Two-sided Dirac bounds for a muon bound to an exponential Sn nucleus

In the continuum in three dimensions (ħ = c = 1, unit mass), the radial Dirac equations are G′ + κG/r = (1 + E − V)F and F′ − κF/r = (1 − E + V)G, with V = −0.365[1/r − (1/r + 0.7)e^(−1.4r)]. This models a fixed nucleus with Z = 50, with rounded parameters and no other forces, and mc² is taken as 105.7 MeV. Bound the lowest level above −1 for κ = −1 (1s1/2), κ = −2 (2p3/2) and κ = 1 (2p1/2). Errors are relative to the binding energy 1 − E.

Bounds are rounded outwards (lower ones down, upper ones up). Errors come from the printed numbers.

Eliminating F shows that Q = ∫[(G′ + κG/r)²/(1 + E − V) + (1 − E + V)G²] dr vanishes on an eigenfunction. Its denominator is positive for E > −1, as V ≤ 0. Completing the square with any guess y(r) for −F/G gives Q ≥ ∫(1 + y²)(L − E)G² dr, where L = V + (1 − y² + y′ − 2κy/r)/(1 + y²). So E ≥ inf L. Since Q falls as E rises, any G with Q < 0 at a trial energy under 1 puts a level below it (Talman's minimax). Averages are taken in G². From a simple start, and with coefficients from convex optimization, each step adds the term that does best and can be rounded and proved in interval arithmetic, with near ties going to the shorter formula. A few of the others, picked by rank, are compared with it, using unrounded and uncertified optima. The tables give L at a few radii, the lower bound's error, and the time to round and prove it. Errors are measured from the middle of a validated node count's interval.

Take κ = −1 (1s1/2). As V ≥ −0.365/r, E ≥ √(1 − 0.365²) ≥ 0.9310 (37%).
1. With y = 0.15, L = V + (0.9775 + 0.3/r)/1.0225 ≥ 0.9377, tightest at r ≈ 3.1.
2. Adding e^(−0.5r) removes 92% of the error. That gain would be 86% as large with r/√(4 + r²) and 30% with r e^(−2r). With y = 0.151 − 0.135e^(−0.5r), y′ + 2y/r = 0.302/r + 0.0675(r − 4)e^(−0.5r)/r and L ≥ 0.94869, tightest at r ≈ 2.0 and 7.2.
3. Adding r/√(4 + r²) removes 64% of the error. That gain would be 99.5% as large with r e^(−2r) and 11% with 1/(10 + r). With y = 0.1 − 0.1e^(−0.5r) + 0.0497r/√(4 + r²), y′ + 2y/r = 0.2/r + 0.05(r − 4)e^(−0.5r)/r + 0.0994(6 + r²)/(4 + r²)^(3/2) and L ≥ 0.94927, tightest at r ≈ 2.1 and 6.2.
4. Adding r/(4 + r²) removes 76% of the error. That gain would be 49% as large with r e^(−0.2r) and 32% with r/√(100 + r²). With y = 0.03 − 0.028e^(−0.5r) + 0.1278r/√(4 + r²) − 0.048r/(4 + r²), y′ + 2y/r = 0.06/r + 0.014(r − 4)e^(−0.5r)/r + 0.2556(6 + r²)/(4 + r²)^(3/2) − 0.048(12 + r²)/(4 + r²)² and L ≥ 0.949523, tightest at r ≈ 2.9 and 7.5.
A node count gives 0.94960218 < E < 0.94960219.
step | L(0.9) | L(2.6) | L(4.8) | L(8.2) | L(10) | error | time
1 | 1.0639 | 0.9388 | 0.9415 | 0.9473 | 0.9488 | 24% | 10 ms
2 | 0.96008 | 0.94914 | 0.94931 | 0.94878 | 0.94924 | 1.8% | 70 ms
3 | 0.95157 | 0.94938 | 0.94941 | 0.94954 | 0.95009 | 0.66% | 0.1 s
4 | 0.949597 | 0.949540 | 0.949598 | 0.949532 | 0.949611 | 0.16% | 0.2 s
G = r e^(−0.26r) has ⟨V⟩ ≈ −0.0828633 and ⟨0.26²/(1.95041 − V)⟩ ≈ 0.0332633, whose sum is below −0.04959, so E ≤ 0.95041 (1.6%). G = r e^(−0.301√(r² + 4)) has ⟨V⟩ ≈ −0.085849151 and ⟨(0.301r/√(4 + r²))²/(1.9496092 − V)⟩ ≈ 0.035458289, whose sum is below −0.0503908, so E ≤ 0.9496092 (0.014%). The Schrödinger equation gives about 0.950003, rest mass included, which these bounds exclude even without the node count.

Take κ = −2 (2p3/2). As V ≥ −0.365/r, E ≥ √(1 − (0.365/2)²) ≥ 0.98320 (0.99%).
1. With y = 0.092, L = V + (0.991536 + 0.368/r)/1.008464 ≥ 0.9832, tightest at r ≈ 9.2.
2. Adding e^(−0.5r) removes 52% of the error. That gain would be 61% as large with r/√(4 + r²). With y = 0.0912 − 0.039e^(−0.5r), y′ + 4y/r = 0.3648/r + 0.0195(r − 8)e^(−0.5r)/r and L ≥ 0.983286, tightest at r ≈ 4.0 and 12.
A node count gives 0.983364807 < E < 0.983364808.
step | L(4) | L(7.6) | L(13) | L(20) | L(30) | error | time
1 | 0.98447 | 0.98321 | 0.98321 | 0.98321 | 0.98321 | 0.99% | 10 ms
2 | 0.983287 | 0.983384 | 0.983288 | 0.983343 | 0.983395 | 0.47% | 0.1 s
G = r² e^(−0.18r) has ⟨V⟩ ≈ −0.032701014 and ⟨0.18²/(1.9833711 − V)⟩ ≈ 0.016072101, whose sum is below −0.0166289, so E ≤ 0.9833711 (0.038%). G = r² e^(−0.184√(r² + 2.25)) has ⟨V⟩ ≈ −0.0330494679 and ⟨(0.184r/√(2.25 + r²))²/(1.9833654 − V)⟩ ≈ 0.0164148449, whose sum is below −0.0166346, so E ≤ 0.9833654 (0.0036%).

Take κ = 1 (2p1/2).
1. With y = −1.34/r + 0.084, y′ − 2y/r = 4.02/r² − 0.168/r and L ≥ 0.9818, tightest at r ≈ 9.9.
2. Adding r/(0.5 + r) removes 96% of the error. That gain would be 99% as large with 1/(2 + r). With y = −1.28/r − 0.285 + 0.3763r/(0.5 + r), y′ − 2y/r = 3.84/r² + 0.57/r − 0.7526(1 + 4r)/(1 + 2r)² and L ≥ 0.98288, tightest at r ≈ 13.
3. Adding r e^(−0.5r) removes 63% of the error. That gain would be 92% as large with r/(100 + r²). With y = −1.265/r − 0.338 + 0.43006r/(0.5 + r) + 0.00304r e^(−0.5r), y′ − 2y/r = 3.795/r² + 0.676/r − 0.86012(1 + 4r)/(1 + 2r)² − 0.00152(2 + r)e^(−0.5r) and L ≥ 0.982912, tightest at r ≈ 0.73, 5.7 and 16.
A node count gives 0.98293082 < E < 0.98293083.
step | L(3) | L(7.3) | L(12) | L(19) | L(30) | error | time
1 | 0.9968 | 0.9823 | 0.9820 | 0.9827 | 0.9836 | 6.6% | 70 ms
2 | 0.983139 | 0.982973 | 0.982883 | 0.982918 | 0.983029 | 0.30% | 0.2 s
3 | 0.983399 | 0.982915 | 0.982916 | 0.982917 | 0.982952 | 0.11% | 0.3 s
G = r² e^(−0.19r) has ⟨V⟩ ≈ −0.034489683 and ⟨(3/r − 0.19)²/(1.982935 − V)⟩ ≈ 0.017424639, whose sum is below −0.017065, so E ≤ 0.982935 (0.024%). G = r^2.01 e^(−0.189r) has ⟨V⟩ ≈ −0.034145338 and ⟨(3.01/r − 0.189)²/(1.9829336 − V)⟩ ≈ 0.017078891, whose sum is below −0.0170664, so E ≤ 0.9829336 (0.016%).

Without the node counts, the best bounds above put E(−2) − E(−1) between 3.559 and 3.578 MeV, and E(1) − E(−2) between −0.048 and −0.037 MeV, which fixes the sign of this spin–orbit splitting.